The spectral gap from a supersymmetric partner

(a) On the line let W = 2 tanh³x − (3/2) tanh²x + 2 tanh x and H₋ = −d²/dx² + W² − W′. Bound the gap Δ above its ground state.
(b) As in (a), with W = 2 tanh³x − (3/2) tanh²x + 4 tanh x.

Bounds are rounded outwards (lower ones down, upper ones up). Percentages come from the rounded numbers as printed.

(a) With Q = d/dx + W, H₋ = Q†Q annihilates the normalizable exp(−∫W). QQ† has the same spectrum without that zero, so Δ is the lowest level of H = QQ† = −d²/dx² + V, with V = W² + W′. Put t = tanh x ∈ (−1, 1), so that t′ = 1 − t² and V = 4t⁶ − 6t⁵ + 17t⁴/4 − 3t³ + 8t² − 3t + 2, which tends to 121/4 on the left and 25/4 on the right.

The Bakry–Émery bound Δ ≥ inf 2W′ says nothing, as 2W′ = −12t⁴ + 6t³ + 8t² − 6t + 4 gets down to 0.

For real w(x), integrating ‖ψ′ + wψ‖² by parts gives H = A†A + U, with A = d/dx + w and U = V + w′ − w². As A†A ≥ 0, Δ ≥ inf U, and a number lies under U if the difference can be written with no negative term.

With w = at, U = 4t⁶ − 6t⁵ + 17t⁴/4 − 3t³ + (−a² − a + 8)t² − 3t + a + 2, and inf U is largest near a = 1.50. For w = 3t/2,
  w′ = 3/2 − 3t²/2 and w² = 9t²/4
  U = 4t⁶ − 6t⁵ + 17t⁴/4 − 3t³ + 17t²/4 − 3t + 7/2
  U − 14/5 = 4t⁴(t − 3/4)² + (t − 1/2)²[2(t − 1/4)² + 21/8] + 1/80 ≥ 0
so Δ ≥ 14/5 = 2.8.

With w = bt + a, U = 4t⁶ − 6t⁵ + 17t⁴/4 − 3t³ + (−b² − b + 8)t² − (2ab + 3)t − a² + b + 2, and inf U is largest near a = −0.708 and b = 2.20. For w = 11t/5 − 7/10,
  w′ = 11/5 − 11t²/5 and w² = 121t²/25 − 77t/25 + 49/100
  U = 4t⁶ − 6t⁵ + 17t⁴/4 − 3t³ + 24t²/25 + 2t/25 + 371/100
  U − 11/3 = 4t⁴(t − 3/4)² + 2(t² − 3t/4 − 1/20)² + (7/200)(t − 1)² + 1/300 ≥ 0
so Δ ≥ 11/3 > 3.666.

No orthogonality is needed for an upper bound on the partner. Take ψ = φ = e^x·(sech x)^(21/8), so that ψ′/φ = 1 − 21t/8. Averaging over the normalized φ², (n + 21/4)⟨tⁿ⁺¹⟩ = n⟨tⁿ⁻¹⟩ + 2⟨tⁿ⟩, so ⟨t⟩ = 8/21, ⟨t²⟩ = 148/525, ⟨t³⟩ = 32/175, ⟨t⁴⟩ = 848/5775, ⟨t⁵⟩ = 128/1155 and ⟨t⁶⟩ = 1472/15785. Then
  kinetic = ⟨441t²/64 − 21t/4 + 1⟩ = 777/400 − 2 + 1 = 377/400
  potential = ⟨4t⁶ − 6t⁵ + 17t⁴/4 − 3t³ + 8t² − 3t + 2⟩ = 5888/15785 − 256/385 + 3604/5775 − 96/175 + 1184/525 − 8/7 + 2 = 137138/47355
and Δ ≤ 377/400 + 137138/47355 < 3.839.

So 3.666 ≤ Δ ≤ 3.839, a gap of 4.5% of Δ itself. Numerically (uncertified) Δ ≈ 3.8269. On the same scale the lower bounds 2.800 and 3.666 miss it by 27% and 4.2%, and the upper by 0.32%.

(b) Put t = tanh x ∈ (−1, 1), so that t′ = 1 − t² and V = 4t⁶ − 6t⁵ + 49t⁴/4 − 9t³ + 18t² − 3t + 4, which tends to 225/4 on the left and 81/4 on the right.

The Bakry–Émery bound Δ ≥ inf 2W′ says nothing, as 2W′ = −12t⁴ + 6t³ + 4t² − 6t + 8 gets down to 0.

With w = at, U = 4t⁶ − 6t⁵ + 49t⁴/4 − 9t³ + (−a² − a + 18)t² − 3t + a + 4, and inf U is largest near a = 2.98. For w = 3t,
  w′ = 3 − 3t² and w² = 9t²
  U = 4t⁶ − 6t⁵ + 49t⁴/4 − 9t³ + 6t² − 3t + 7
  U − 32/5 = 4t⁴(t − 3/4)² + (15/4)(t − 2/5)² + 9t²(t − 1/2)² + t⁴ ≥ 0
so Δ ≥ 32/5 = 6.4.

With w = bt + a, U = 4t⁶ − 6t⁵ + 49t⁴/4 − 9t³ + (−b² − b + 18)t² − (2ab + 3)t − a² + b + 4, and inf U is largest near a = −0.492 and b = 3.71. For w = 15t/4 − 1/2,
  w′ = 15/4 − 15t²/4 and w² = 225t²/16 − 15t/4 + 1/4
  U = 4t⁶ − 6t⁵ + 49t⁴/4 − 9t³ + 3t²/16 + 3t/4 + 15/2
  U − 184/25 = 4t⁴(t − 3/4)² + 10(t² − 9t/20 − 1/10)² + (13/80)(t − 6/13)² + 7/1300 ≥ 0
so Δ ≥ 184/25 = 7.36.

Take ψ = φ = e^(3x/4) (sech x)^(17/4), so that ψ′/φ = 3/4 − 17t/4. Averaging over the normalized φ², (n + 17/2)⟨tⁿ⁺¹⟩ = n⟨tⁿ⁻¹⟩ + (3/2)⟨tⁿ⟩, so ⟨t⟩ = 3/17, ⟨t²⟩ = 43/323, ⟨t³⟩ = 1/19, ⟨t⁴⟩ = 309/7429, ⟨t⁵⟩ = 811/37145 and ⟨t⁶⟩ = 1987/111435. Then
  kinetic = ⟨289t²/16 − 51t/8 + 9/16⟩ = 731/304 − 9/8 + 9/16 = 35/19
  potential = ⟨4t⁶ − 6t⁵ + 49t⁴/4 − 9t³ + 18t² − 3t + 4⟩ = 7948/111435 − 4866/37145 + 15141/29716 − 9/19 + 774/323 − 9/17 + 4 = 520895/89148
and Δ ≤ 35/19 + 520895/89148 < 7.686.

So 7.360 ≤ Δ ≤ 7.686, a gap of 4.2% of Δ itself. Numerically (uncertified) Δ ≈ 7.6716. On the same scale the lower bounds 6.400 and 7.360 miss it by 17% and 4.1%, and the upper by 0.19%.